Ising model on the fcc lattice, with J₁, J₂, J₃ and J₄

The infinite fcc lattice consists of the integer points (x, y, z) with x + y + z even, with metric R² = x² + y² + z². Each site has a spin σ = ±1, and H = Σ J σᵢσⱼ, counting each pair once, with couplings labelled by symmetry class.

class | R² | example | pairs per site
1 | 2 | (0,0,0) to (1,1,0) | 6
2 | 4 | (0,0,0) to (2,0,0) | 3
3 | 6 | (0,0,0) to (2,1,1) | 12
4 | 8 | (0,0,0) to (2,2,0) | 6

Bound the ground-state energy per site, E₀, for (J₁, J₂, J₃, J₄) = (−10, 1, 3, −1), (−2, 1, 1, 1), (12, 4, 3, 2) and (8, 6, 3, 3).

With spatial averages C = ⟨σᵢσⱼ⟩, the energy per site is E = 6J₁C₁ + 3J₂C₂ + 12J₃C₃ + 6J₄C₄. An inequality that holds in every state of a small cluster can be averaged over all the cluster's symmetry images. That makes it a linear constraint on these moments in any configuration, periodic or not. Below, a, b, c, … are the values on a cluster's sites, in order, and brackets give the classes of their pairs. Each step adds a constraint that the last optimum violates, and minimizes E again. The steps were picked from a wider search, with the final certificate known.

For (−10, 1, 3, −1), E = −60C₁ + 3C₂ + 36C₃ − 6C₄. Term by term, E ≥ −105 at the moments (C₁, C₂, C₃, C₄) = (1, −1, −1, 1).
On the triangle a (0,0,0), b (1,1,0), c (−1,0,1) [ab, ac in class 1; bc in 3], ⟨(b+c−a)²⟩ = 3 − 4C₁ + 2C₃ ≥ 1, as the sum is odd, so L₁ = 1 − 2C₁ + C₃ ≥ 0. It was −2 at the last optimum; now linear programming gives E ≥ −45 at (0, −1, −1, 1).
On the right triangle a (0,0,0), b (2,2,0), c (1,0,1) [ac in 1; bc in 3; ab in 4], (b+c−a)² ≥ 1 gives L₂ = 1 − C₁ + C₃ − C₄ ≥ 0. It was −1; now E ≥ −39 at (0, −1, −1, 0).
On (1,2,−1), (0,0,0), (2,1,1) [all pairs in class 3], (a+b+c)² ≥ 1 gives L₃ = 1 + 3C₃ ≥ 0. It was −2; now E ≥ −37 at (1/3, −1, −1/3, 1/3).
On (0,0,0), (2,0,0), (1,1,0) [ac, bc in 1; ab in 2], (a+b−c)² ≥ 1 gives L₄ = 1 − 2C₁ + C₂ ≥ 0. It was −2/3; now E ≥ −35 at (1/3, −1/3, −1/3, 1/3).
On a (0,1,−1), b (0,0,0), c (1,1,0), d (2,2,0), e (1,0,1) [ab, ac, bc, be, cd, ce in 1; ad, ae, de in 3; bd in 4], ⟨(a−b−c+d+e)²⟩ = 5 − 8C₁ + 6C₃ − 2C₄ ≥ 1, so L₅ = 2 − 4C₁ + 3C₃ − C₄ ≥ 0. It was −2/3; now E ≥ −31 at (1/3, −1/3, −1/3, −1/3).
On a (2,1,−1), b (0,0,0), c (1,1,0), d (0,2,0), e (2,1,1) [ac, bc, cd, ce in 1; ae, bd in 2; ab, ad, be, de in 3], ⟨(a+b−c+d+e)²⟩ = 5 − 8C₁ + 4C₂ + 8C₃ ≥ 1, so L₆ = 1 − 2C₁ + C₂ + 2C₃ ≥ 0. It was −2/3; now E ≥ −30 at (1/2, 0, 0, 0).
The certificate is E + 30 = 15L₁ + (3/2)L₄ + 6L₅ + (3/2)L₆, in which no term is negative. From above, a search of periodic cells suggests σ = −1 only where x + y − z ≡ 0, 2 mod 8 (4-site cell). Per cell 6 of 24, 6 of 12, 24 of 48 and 12 of 24 pairs are antiparallel, which matches the optimum, so E₀ = −30.
Relative to the ordering energy (a uniformly random configuration’s energy minus this one’s), 30, the gap went 250%, 50%, 30%, 23%, 17%, 3.3%, 0, and dropping one constraint reopens it to 30% (L₁), 10% (L₄), 10% (L₅) or 3.3% (L₆). For general couplings the multipliers are 12J₄ − 3J₁ − 3J₂ on L₁, (3J₂ − 3J₁ − 12J₃ − 6J₄)/2 on L₄, −6J₄ on L₅ and (3J₁ + 3J₂ + 12J₃ + 6J₄)/2 on L₆. Varying J₄ alone, the proof holds for −3/2 ≤ J₄ ≤ −1/2. Below −3/2 the structure is beaten by σ = +1 everywhere, with moments (1, 1, 1, 1). Above −1/2 it is beaten by σ = −1 only where z ≡ 0, 1 mod 4 (4-site cell), with moments (1/3, 1/3, −1/3, −1/3).

For (−2, 1, 1, 1), E = −12C₁ + 3C₂ + 12C₃ + 6C₄. With L₁ to L₆, E ≥ −13 at (1/3, 1/3, −1/3, −1).
On (0,0,0), (1,1,0), (2,2,0) [ab, bc in 1; ac in 4], (a−b+c)² ≥ 1 gives L₇ = 1 − 2C₁ + C₄ ≥ 0. It was −2/3; now E ≥ −11 at (0, −1/3, −1/3, −1).
On (2,0,0), (0,2,0), (0,0,2) [all pairs in class 4], (a+b+c)² ≥ 1 gives L₈ = 1 + 3C₄ ≥ 0. It was −2; now E ≥ −9 at (1/3, 1/3, −1/3, −1/3).
The certificate is E + 9 = 2L₃ + 3L₆ + 3L₇ + L₈. Take σ = −1 only where z ≡ 0, 1 mod 4 (4-site cell). Per cell 8 of 24, 4 of 12, 32 of 48 and 16 of 24 pairs are antiparallel, which matches the optimum, so E₀ = −9.
Relative to the ordering energy, 9, the gap went 44%, 22%, 0, and dropping one constraint reopens it to 11% (L₃), 22% (L₆) or 22% (L₈). Dropping just L₇ costs nothing. For general couplings the multipliers are 4J₃ − 2J₂ on L₃, 3J₂ on L₆, −3J₁ − 3J₂ on L₇ and J₁ + J₂ + 2J₄ on L₈. Varying J₄ alone, the proof holds for J₄ ≥ 1/2.

For (12, 4, 3, 2), E = 72C₁ + 12C₂ + 36C₃ + 12C₄. With L₁ to L₈, E ≥ −100 at (−1, −1, −1/3, −1/3).
On (0,0,0), (1,1,0), (1,0,1) [all pairs in class 1], (a+b+c)² ≥ 1 gives L₉ = 1 + 3C₁ ≥ 0. It was −2; now E ≥ −52 at (−1/3, −1, −1/3, −1/3).
On (0,0,0), (2,0,0), (0,2,0) [ab, ac in 2; bc in 4], (a+b+c)² ≥ 1 gives L₁₀ = 1 + 2C₂ + C₄ ≥ 0. It was −4/3; now E ≥ −44 at (−1/3, −1/3, −1/3, −1/3).
On the centred hexagon a (0,1,−1), b (1,2,−1), c (0,0,0), d (1,1,0), e (2,2,0), f (1,0,1), g (2,1,1) [ab, ac, ad, bd, be, cd, cf, de, df, dg, eg, fg in 1; ae, af, bc, bg, cg, ef in 3; ag, bf, ce in 4], ⟨(a+b+c+d+e+f+g)²⟩ = 7 + 24C₁ + 12C₃ + 6C₄ ≥ 1, so L₁₁ = 1 + 4C₁ + 2C₃ + C₄ ≥ 0. It was −4/3; now E ≥ −36 at (−1/3, −1, −1/3, 1).
On a (2,0,0), b (1,1,0), c (0,2,0), d (1,0,1), e (0,1,1), f (2,1,1), g (1,2,1), k (0,0,2), l (1,1,2) [ab, ad, af, bc, bd, be, bf, bg, ce, cg, de, df, dk, dl, eg, ek, el, fg, fl, gl, kl in 1; bl, dg, ef in 2; ae, ag, al, bk, cd, cf, cl, fk, gk in 3; ac, ak, ck in 4], ⟨(a+b+c+d+e+f+g+k+l)²⟩ = 9 + 42C₁ + 6C₂ + 18C₃ + 6C₄ ≥ 1, so L₁₂ = 4 + 21C₁ + 3C₂ + 9C₃ + 3C₄ ≥ 0. It was −6; now E ≥ −148/9 at (1/27, −7/27, −1/3, −1/3).
On a (1,0,−1), b (0,1,−1), c (2,1,−1), d (1,2,−1), e (0,0,0), f (2,0,0), g (1,1,0), k (0,2,0), l (2,2,0), m (1,0,1), o (0,1,1), p (2,1,1), r (1,2,1) [ab, ac, ae, af, ag, bd, be, bg, bk, cd, cf, cg, cl, dg, dk, dl, eg, em, eo, fg, fm, fp, gk, gl, gm, go, gp, gr, ko, kr, lp, lr, mo, mp, or, pr in 1; ad, am, bc, bo, cp, dr, ef, ek, fl, kl, mr, op in 2; ak, al, ao, ap, bf, bl, bm, br, ce, ck, cm, cr, de, df, do, dp, ep, er, fo, fr, km, kp, lm, lo in 3; ar, bp, co, dm, el, fk in 4], ⟨(a+b+c+d+e+f+g+k+l+m+o+p+r)²⟩ = 13 + 72C₁ + 24C₂ + 48C₃ + 12C₄ ≥ 1, so L₁₃ = 1 + 6C₁ + 2C₂ + 4C₃ + C₄ ≥ 0. It was −26/27; now E ≥ −14 at (−1/6, 1/6, 0, −1/3).
The certificate is E + 14 = 3L₁₁ + 2L₁₂ + 3L₁₃. Take σ = −1 only where 3x − z ≡ 0, 1, 2, 3 mod 8 (8-site cell). Per cell 28 of 48, 8 of 24, 56 of 96 and 24 of 48 pairs are antiparallel, and the moments are (−1/6, 1/3, −1/6, 0), so E₀ = −14.
Relative to the ordering energy, 14, the gap went 614%, 271%, 214%, 157%, 17%, 0, and dropping one constraint reopens it to 7.1% (L₁₁), 14% (L₁₂) or 17% (L₁₃). The simpler choice of σ = −1 only where 3x + z ≡ 0, 1, 4 mod 6 (6-site cell) has moments (−1/9, 5/9, −1/3, 1/9), so the certificate's nonzero terms are L₁₂ = 2/3 and L₁₃ = 2/9, and it lies 2·(2/3) + 3·(2/9) = 2 above the lower bound.

For (8, 6, 3, 3), E = 48C₁ + 18C₂ + 36C₃ + 18C₄. With L₁ to L₁₃, E ≥ −64/5 at (2/15, −1/3, −1/5, −1/3).
On a (0,0,0), b (2,0,0), c (0,2,0), d (2,2,0), e (1,1,2) [ab, ac, bd, cd in 2; ae, be, ce, de in 3; ad, bc in 4], ⟨(a+b+c+d+e)²⟩ = 5 + 8C₂ + 8C₃ + 4C₄ ≥ 1, so L₁₄ = 1 + 2C₂ + 2C₃ + C₄ ≥ 0. It was −2/5; now E ≥ −38/3 at (1/9, 0, −1/3, −1/3).
On a (0,0,0), b (1,1,0), c (2,2,0), d (2,0,2), e (0,2,2) [ab, bc in 1; bd, be in 3; ac, ad, ae, cd, ce, de in 4], ⟨(a+b+c+d+e)²⟩ = 5 + 4C₁ + 4C₃ + 12C₄ ≥ 1, so L₁₅ = 1 + C₁ + C₃ + 3C₄ ≥ 0. It was −2/9; now E ≥ −12 at (0, −1/3, 0, −1/3).
The certificate is E + 12 = (15/2)L₁₃ + (3/2)L₁₄ + 3L₁₅. Take σ = −1 only where x − z ≡ 0, 1 mod 4 (4-site cell). Per cell 12 of 24, 8 of 12, 24 of 48 and 16 of 24 pairs are antiparallel, which matches the optimum, so E₀ = −12.
Relative to the ordering energy, 12, the gap went 6.7%, 5.6%, 0, and dropping one constraint reopens it to 45% (L₁₃), 4.9% (L₁₄) or 5.6% (L₁₅). The simpler choice of σ = −1 only where x + y − z ≡ 0 mod 4 (2-site cell, L1₁ order) has moments (0, −1, 0, 1), so the certificate's nonzero term is L₁₅ = 4, and it lies 3·4 = 12 above the lower bound.

The searches whose results were kept took 0.1 s, with candidate clusters and inequalities already listed.